Rydberg blockade on a 21-site patch of the kagome lattice, at detuning Δ = 0

21 atoms sit on a triangular grid of spacing 1 (dots are empty):
   .   .   1   .   .
 .   2   3   4   5   .
   .   6   .   7   .
 8   9  10  11  12  13
  14   .  15   .  16
17  18  19  20   .   .
   .  21   .   .   .
A radius of 1.3 blockades 33 pairs. No such pair may be doubly excited. In units of half the Rabi frequency, H = −Σ σˣᵢ − Δk on the allowed configurations, where k counts excited atoms and Δ = 0. Bound the lowest energy E₀.

Bounds, including those on Hψ/ψ, ⟨k⟩ and the cliques' levels, are rounded outwards (lower ones down, upper ones up). Widths come from the printed bounds.

Keeping the blockade only inside the cliques {1}, {2,3,6}, {4,5,7}, {8,9,14}, {10,11,15}, {12,13,16}, {17}, {18,19,21}, {20} enlarges the space, which can only lower the energy. Each clique is then a superatom whose drive grows as √size, with lowest level −√3 > −1.733 and −√1 = −1, so E₀ ≥ −6×1.733 − 3×1 = −13.398.

Off-diagonal elements are ≤ 0, so E₀ ≥ min Hψ/ψ for any ψ > 0 (Barta). The N(k) configurations with k excitations leave at most F(k) atoms free to be excited. Take ψ = 0.67ᵏ. Then Hψ/ψ (last column) is lowest for an excited set that leaves the most free:
k | N | such a set | its free atoms | F | −k/0.67 − 0.67F ≥
0 | 1 | {} | {1…21} | 21 | −14.07
1 | 21 | {1} | {2,5…21} | 18 | −13.56
2 | 177 | {1,2} | {5,7…21} | 16 | −13.71
3 | 773 | {1,2,5} | {8…21} | 14 | −13.86
4 | 1889 | {8,17,20,21} | {1…7,10,11,12,13,16} | 12 | −14.02
5 | 2617 | {1,2,5,8,17} | {10,11,12,13,15,16,19,20,21} | 9 | −13.5
6 | 2007 | {1,2,5,8,17,21} | {10,11,12,13,15,16,20} | 7 | −13.65
7 | 807 | {1,2,5,8,17,20,21} | {10,11,12,13,16} | 5 | −13.8
8 | 155 | {1,2,5,8,10,17,20,21} | {12,13,16} | 3 | −13.96
9 | 11 | {1,2,5,8,10,12,17,20,21} | {} | 0 | −13.44
So this ψ gives E₀ ≥ −14.07. From above, ψ = 0.6ᵏ weights the rows by N×0.36ᵏ ≈ 1, 7.56, 22.9, 36.1, 31.7, 15.8, 4.37, 0.632, 0.0437, 0.00112. The unrounded weights give ⟨k⟩ ≥ 3.317, so E₀ ≤ −(2/0.6)⟨k⟩ ≤ −11.05.

Now let ψ be any function of k. Barta gives E₀ ≥ −13.75 if every ratio r(k) = ψ(k+1)/ψ(k) has F(k)r(k) ≤ 13.75 − k/r(k−1). Rounding each down:
  r(0) = 13.75/21 → 0.6547
  r(1) = (13.75 − 1/0.6547)/18 → 0.679
  r(2) = (13.75 − 2/0.679)/16 → 0.6752
  r(3) = (13.75 − 3/0.6752)/14 → 0.6647
  r(4) = (13.75 − 4/0.6647)/12 → 0.6443
  r(5) = (13.75 − 5/0.6443)/9 → 0.6655
  r(6) = (13.75 − 6/0.6655)/7 → 0.6763
  r(7) = (13.75 − 7/0.6763)/5 → 0.6799
  r(8) = (13.75 − 8/0.6799)/3 → 0.6611
and finally 13.75 − 9/0.6611 ≈ 0.14 ≥ 0. This is a tridiagonal eigenproblem with squared off-diagonals (k+1)F(k) = 21, 36, 48, 56, 60, 54, 49, 40, 27. Rayleigh's upper bound replaces F(k) by its mean (k+1)N(k+1)/N(k), giving 21, 2²×177/21 ≈ 33.7, 3²×773/177 ≈ 39.3, 4²×1889/773 ≈ 39.1, 5²×2617/1889 ≈ 34.6, 6²×2007/2617 ≈ 27.6, 7²×807/2007 ≈ 19.7, 8²×155/807 ≈ 12.3, 9²×11/155 ≈ 5.75.

Barta's and Rayleigh's bounds, each optimized separately, with parameters counted after symmetry and widths relative to the 11.457 that driving provably gains:
  ψ(k), from the two tridiagonal eigenvalues (9 parameters): [−13.7491, −11.0790], 23%
  a factor per excited atom (20 parameters): [−12.5706, −11.4343], 9.9%
  × a function of k (28 parameters, 0.2 s): [−12.1657, −11.4383], 6.3%
  × a factor per free atom (40 parameters, 1 s): [−11.5810, −11.4562], 1.1%
  × pair factors at distance 2 in the blockade graph (74 parameters, 13 s): [−11.5356, −11.4565], 0.69%
  eigenvector (all 8458 configurations): [−11.4571, −11.4570]

Elsewhere ψ(k) gives [−4.58, −4.34] at Δ = −4, [−25.76, −21.17] at Δ = 2 and [−181.33, −180.28] at Δ = 20. For large Δ the ends approach −9Δ − 27/Δ and −9Δ − 5.75/Δ.